Two coupled potential curves

A particle on the line with two internal states has H = −d²/dx² + [[V₁, C], [C, V₂]] (ħ²/2m = 1), with V₁ = 4x² + x, V₂ = x² − 2x + 2 and C = 1. Enclose its lowest energy E₀.

Bounds are rounded outwards (lower ones down, upper ones up). Gaps and percentages come from the rounded numbers as printed.

Each channel obeys −d²/dx² ≥ W′ − W² with a W of its own. So with Uᵢ = Vᵢ + Wᵢ′ − Wᵢ², H ≥ E if U₁ > E and (U₁ − E)(U₂ − E) ≥ C² everywhere.

The uncoupled oscillators' W₁ = 2x + 1/4 and W₂ = x − 1 give the constants 31/16 and 2, so E₀ ≥ 63/32 − √((1/32)² + 1) = 63/32 − 5√41/32 > 0.968.

Take W₁ = 19x/10 + 1/10 and W₂ = 4x/5 − 1/2, and E = 9/8. Then
  U₁ − E = 39x²/100 + 31x/50 + 153/200 = (39/100)(x + 31/39)² + 809/1560
  U₂ − E = 9x²/25 − 6x/5 + 57/40
  (U₁ − E)(U₂ − E) − C² = 351x⁴/2500 − 153x³/625 + 1743x²/20000 − 69x/2000 + 721/8000 = (351/2500)(x² − 34x/39 − 1/4)² + (13167/260000)(x − 377/399)² + 3004/83125
so E₀ ≥ 9/8 = 1.125.

Upper bound. Put exp(−a(x − bᵢ)²/2) in channel i, with overlap exp(−a(b₁ − b₂)²/4). For a = 3/2, b₁ = 0 and b₂ = 1/2, the channels' energies are 3/4 + 4/3 = 25/12 and 3/4 + 1/3 + 5/4 = 7/3, and their coupling is e^(−3/32). So E₀ ≤ 53/24 − √((1/8)² + e^(−3/16)) < 1.290.

So 1.125 ≤ E₀ ≤ 1.290, a gap of 10% of the height above the lower adiabatic curve's minimum (1.64). Numerically (uncertified) E₀ ≈ 1.2028. On the same scale the lower bounds 0.968 and 1.125 miss it by 14% and 4.7%, and the upper by 5.3%.